Boundary terms in a cluster bound for the infinite-U Hubbard model on a two-dimensional net with triangles, hexagons and three sites per cell at n = 4/9

Spin-½ electrons move on an infinite two-dimensional lattice with sites A, B and C in each cell, and the operators c are projected so that no site is doubly occupied. Each cell's bonds, with the far end's cell offset in brackets, are of four types:
  α: A–B, A–B(1,0)
  β: A–C, A–C(1,0)
  γ: B–C
  δ: C–A(0,1)
Coordination numbers are 5 for A, 3 for B, and 4 for C.

  H = −Σ_bonds t T_ij,

with T_ij = Σ_σ (c†_iσ c_jσ + h.c.) and n_i = n_i↑ + n_i↓. Here t = −1. There are n = 4/9 electrons per site, or 4/3 per cell, and e is the ground-state energy per site.

Take the cluster A01 C10 A11 B11 C11, with sites numbered 1 to 5 in that order. Sites are named by position, so B10 is site B of cell (1,0). Which equalities between the means of equivalent operators raise its lower bound on e most, starting from equal weights?

Bounds are rounded outwards (lower ones down, upper ones up). Gaps and percentages come from the printed numbers.

Averaging a ground state over the lattice's symmetries keeps its energy and gives equivalent terms equal means. So if a cluster operator h has the same total coefficient, for each type of term, as one cell of H − μ Σ n_i, then 3e − (4/3)μ = ⟨h⟩, which is at least the lowest level λ of h over all sectors of particle number and Sᶻ. Each bound has its own best μ, and a cluster's means refer to a mixture of the lowest states of h with the right density. The cluster has the bonds α 14 34, β 15 35, γ 45, δ 23. Equal weights give
  h = (T_14 + T_15 + T_23 + T_34 + T_35 + T_45) − μ[0.5(n_1 + n_2 + n_3 + n_5) + n_4],
and e ≥ −0.9734 at μ ≈ −0.90. The largest sector has 30 states. Some of the means that should agree are (uncertified)
  T_14 −0.570, T_34 −0.474;
  T_15 −0.692, T_35 −0.476;
  n_1 0.588, n_3 0.519;
  n_2 0.345, n_5 0.503.

Upper bounds come from trial states. Uncorrelated sites, filled at random, have energy 0. A Fermi sea with one fixed spin direction on each site (a net spin of 0.22 per site) gives e ≤ −0.7649. Separate strips holding 11/12 of the bonds, in matrix-product states of bond dimension 50, give e ≤ −0.7115. A gap is the distance from a lower bound to −0.7649, relative to the energy 0.7649 gained over the uncorrelated sites.

If operators F and G are equivalent in the lattice, a multiple of F − G may be added to h, and the best one forces ⟨F⟩ = ⟨G⟩. We write S_i for the spin at i and S_ij = ½ c†_i σ c_j + h.c. (σ being the Pauli matrices). For the five types of operator whose means disagree most, among simple ones on up to three orbitals, imposing just the most violated relation gives
  T_35 − T_15, with mean 0.216: e ≥ −0.9673;
  n_5 − n_2, with mean 0.158: e ≥ −0.9670;
  n_1 T_35 − n_3 T_15, with mean 0.101: e ≥ −0.9705;
  n_3 T_45 − n_1 T_45, with mean 0.098: e ≥ −0.9666;
  T_34 − T_14, with mean 0.096: e ≥ −0.9721.
Each step below makes such trials and keeps the best, reoptimizing all coefficients. An arrow is a translation, and ~ another symmetry.
step | F | G | their sites | ⟨F⟩, ⟨G⟩ before | both after | lower bound | its rise as a share of the starting gap
1 | n_3 T_45 | n_1 T_45 | A11 B11 C11 ~ A01 B11 C11 | −0.012, −0.110 | −0.091 | −0.9666 | 3.3%
2 | n_5 | n_2 | C11 → C10 | 0.534, 0.323 | 0.425 | −0.9570 | 4.6%
3 | n_1 | n_3 | A01 → A11 | 0.581, 0.492 | 0.516 | −0.9543 | 1.3%
4 | n_3 n_5 | n_1 n_5 | A11 C11 ~ A01 C11 | 0.170, 0.110 | 0.132 | −0.9498 | 2.2%
5 | n_3 n_4 | n_1 n_4 | A11 B11 ~ A01 B11 | 0.167, 0.092 | 0.126 | −0.9399 | 4.7%
6 | S_5·S_34 | S_5·S_14 | C11 A11 B11 ~ C11 A01 B11 | 0.046, 0.041 | 0.044 | −0.9398 | 0.05%

At step 4 the largest mismatch, 0.123 between T_35 and T_15, would have gained 0.0017, against 0.0045 for the one kept. Steps 1, 4, 5 and 6 bring in operators that h did not contain. Rounded to three decimals, the final certificate, at μ = −0.826, adds to h
  0.439(n_3 T_45 − n_1 T_45) + 0.285(n_5 − n_2) + 0.751(n_1 − n_3) + 0.794(n_3 n_5 − n_1 n_5) + 0.771(n_3 n_4 − n_1 n_4) + 0.11(S_5·S_34 − S_5·S_14).
With 0, 1, 2, … electrons the lowest levels are about 0.00, −1.64, −1.718, −1.718, −0.91, 2.48. The proved minimum gives e ≥ [−1.7183 − 0.826 × 4/3]/3 ≥ −0.9399. A separate certificate, not shown, has less rounded coefficients, and its own minimum over all particle numbers gives −0.9398.

Optimizing the weights of H's terms imposes 4 relations and gives −0.9417. Whole families add to that:
family | more relations | lower bound | share of that gap closed
+ S_k·S_ij | 5 | −0.9397 | 1.1%
+ n_k T_ij | 5 | −0.9397 | 1.1%
+ n_i n_j | 2 | −0.9410 | 0.4%
+ n_k n_i n_j | 1 | −0.9413 | 0.2%
+ n_k S_i·S_j | 5 | −0.9413 | 0.2%
+ the families on up to two orbitals together | 4 | −0.9397 | 1.1%
+ the families on up to three orbitals together | 20 | −0.9397 | 1.1%
The single families' largest mismatches at the optimized weights are S_1·S_45 −0.089 against S_3·S_45 −0.104; n_5 T_14 −0.236 against n_5 T_34 −0.272; n_3 n_5 0.145 against n_1 n_5 0.131; n_1 n_4 n_5 0.022 against n_3 n_4 n_5 0.016; n_1 S_4·S_5 0.005 against n_3 S_4·S_5 0.004.
The family S_i·S_j, with two relations, gains next to nothing alone and has no row. The last row took <0.1 s from a warm start, and the six chosen relations reach 99.7% of its gain over their starting point.

The gap 0.1748 of the best bound splits among the terms of H by the difference of their uncertified means:
term | coefficient per site | mean in the bound | in the best trial state | part of the gap
T_ij on α bonds | 2/3 | −0.5388 | −0.3899 | 0.0993
T_ij on β bonds | 2/3 | −0.5623 | −0.2617 | 0.2004
T_ij on γ bonds | 1/3 | 0.0421 | −0.4260 | −0.1560
T_ij on δ bonds | 1/3 | −0.6587 | −0.5657 | 0.0310
These approximate parts add up to 0.1747.

Result: −0.9397 ≤ e ≤ −0.7649, a gap of 23%. The lower bound comes from adding the family S_k·S_ij, by a separate certificate that is not shown.